Barta bounds for the odd (2,1) level of charges 3 and −2 in a plane at R = 5

An electron in ℝ² has H = −½Δ − 3/r_A + 2/r_B in atomic units, with A and B fixed 5 apart. With ξ = (r_A+r_B)/5 and η = (r_B−r_A)/5, the odd (2,1) state is y f(ξ)g(η), y being the coordinate across the axis, where f has 2 nodes and g has one node. We enclose its energy E without any integral.

Bounds are rounded outwards (lower ones down, upper ones up). Gaps come from the printed bounds.

For E = −(2/25)p², 2r_Ar_B(H−E) acts on fg as the sum of
X = −(ξ²−1)∂² − 3ξ∂ + p²(ξ²−1) − 5ξ and Y = −(1−η²)∂² + 3η∂ + p²(1−η²) − 25η.
X's third eigenvalue α and Y's second β grow with p and cancel at this level, so α + β ≥ 0 at some p proves E ≥ −(2/25)p². Barta's inequality, applied between the nodes, keeps them within the ranges of Xf/f and Yg/g for trial functions with the right numbers of nodes. These ratios have poles unless Xf and Yg vanish at the nodes.

From below, take p = 0.765, t = (ξ−1)/(ξ+1) in [0,1), and f = (ξ+1)^(1.768) e^(−0.765ξ)h(t). Then Xf/f has the term (1.53×3.268 − 5)ξ ≥ 0.00004, and the rest is −5.3570 − 4.0098t − [t(1−t)²h″ + (1.5 − 1.524t − 3.036t²)h′]/h. Put h = (t−0.2723)(t−0.6087)exp(∫v dt) with v ≈ −0.0096 + 0.0020t, which makes Xf vanish at 0.2723 and 0.6087. That makes the rest
2.6303 − 0.0202t + 0.0288t² − 0.0041t³ + (5×10⁻⁵)t⁴ − (4×10⁻⁶)t⁵,
whose turning and end values are 2.6303 at t = 0, 2.6265 at 0.38 and 2.6349 at 1. Adding the ξ term's 0.00004, α ≥ 2.626.
Put g = (η−0.782)exp(∫v dη) with v = ℓ + (η−0.782)(−0.936 + 0.503η − 0.186η²), where ℓ ≈ 3.0195 has the least degree that makes Yg vanish at 0.782. Then Yg/g = 0.5852 − 25η − 0.5852η² − (1−η²)(12.7440 − 8.6770η + 6.0744η² − 3.1196η³ + 0.9150η⁴ − 0.2412η⁵ + 0.0346η⁶) + 3η(3.7514 − 1.3293η + 0.6485η² − 0.186η³) − (−9.5945 − 5.0330η + 1.5η² − 1.006η³ + 0.372η⁴), the last bracket coming from differentiating the factor (η−0.782). That is
−2.5643 − 0.0357η + 0.5963η² − 2.6061η³ + 4.2294η⁴ − 2.8783η⁵ + 0.8804η⁶ − 0.2412η⁷ + 0.0346η⁸,
whose turning and end values are 8.9378 at η = −1, −2.5649 at 0.04, −2.5625 at 0.21, −2.5747 at 0.62, −2.5694 at 0.85 and −2.5849 at 1. So β ≥ −2.585, α + β ≥ 0.041, and E ≥ −(2/25)(0.765)² ≥ −0.04682. Here and below, coefficients are shown rounded, but each step and value uses the exact ones.

From above, take p = 0.755, and f = (ξ+1)^(1.811) e^(−0.755ξ)h(t). Then Xf/f has the term (1.51×3.311 − 5)ξ ≤ −0.00039, and the rest is −5.4511 − 4.1852t − [t(1−t)²h″ + (1.5 − 1.398t − 3.122t²)h′]/h. Put h = (t−0.2792)(t−0.6151)exp(∫v dt) with v ≈ −0.0098 + 0.0028t, which makes Xf vanish at 0.2792 and 0.6151. That makes the rest
2.3747 − 0.0264t + 0.0359t² − 0.0055t³ + (7×10⁻⁵)t⁴ − (8×10⁻⁶)t⁵,
whose turning and end values are 2.3747 at t = 0, 2.3695 at 0.41 and 2.3786 at 1. Adding the ξ term's −0.00039, α ≤ 2.379.
Put g = (η−0.783)exp(∫v dη) with v = ℓ + (η−0.783)(−1.246 + 1.475η − 1.011η²), where ℓ ≈ 3.0356 has the least degree that makes Yg vanish at 0.783. Then Yg/g = 0.5700 − 25η − 0.5700η² − (1−η²)(13.6888 − 14.7280η + 20.9151η² − 18.9946η³ + 9.9922η⁴ − 4.5831η⁵ + 1.0221η⁶) + 3η(4.0112 − 2.4009η + 2.2666η² − 1.011η³) − (−10.2457 − 3.1212η + 0.47η² − 2.95η³ + 2.022η⁴)
= −2.8731 + 4.8827η − 15.4691η² + 14.0165η³ + 5.8679η⁴ − 14.4115η⁵ + 8.9701η⁶ − 4.5831η⁷ + 1.0221η⁸,
whose turning and end values are −2.3867 at η = −1, −13.5632 at −0.75, −2.3889 at 0.24, −2.5386 at 0.58, −2.4289 at 0.87 and −2.5775 at 1. So β ≤ −2.386, α + β ≤ −0.007, and E ≤ −(2/25)(0.755)² ≤ −0.04560.

At p = 0.765, α's floor 2.626 becomes 2.04 with the node 0.2723 at 0.2623, 1.25 with the node 0.2723 at 0.2823, −1.04 with the node 0.6087 at 0.5987 and 1.61 with the node 0.6087 at 0.6187. At p = 0.765, β's floor −2.585 becomes −7.21 with the node 0.782 at 0.732, −11.41 with the node 0.782 at 0.832, −4.02 without the coefficient −0.936, −3.00 without the coefficient 0.503 and −2.71 without the coefficient −0.186. Without (ξ+1)^(1.768), Xf/f would fall like −2.705ξ and give no bound.

Tuning p, the nodes and the polynomials in the two exponents, of the listed degrees in t and η, gives these bounds on E. It starts from a fit to the finite-difference results below. The slack is how far the floors lie under α and β at the true p.
degrees | lower | upper | gap/(−E) | slack under α, β | time
2, 1 | −0.0517 | none | – | 3×10⁻⁵, 1 | 0.5 s
2, 2 | −0.0473 | −0.0323 | 32% | 3×10⁻⁵, 0.2 | 0.2 s
3, 3 | −0.0468 | −0.0436 | 6.9% | 2×10⁻⁶, 0.04 | 0.1 s
3, 4 | −0.04657 | −0.04575 | 1.8% | 2×10⁻⁶, 0.01 | 0.1 s
4, 5 | −0.04654 | −0.04631 | 0.49% | <10⁻⁶, 0.003 | 0.2 s
5, 7 | −0.046523 | −0.046499 | 0.052% | <10⁻⁶, 0.0004 | 0.3 s
6, 9 | −0.0465215 | −0.0465181 | 0.0073% | <10⁻⁶, 0.0001 | 0.3 s

Finite differences, uncertified, give E ≈ −0.0465210 and α = −β ≈ 2.566, with f vanishing at t ≈ 0.274 and 0.610 and g vanishing at η ≈ 0.782.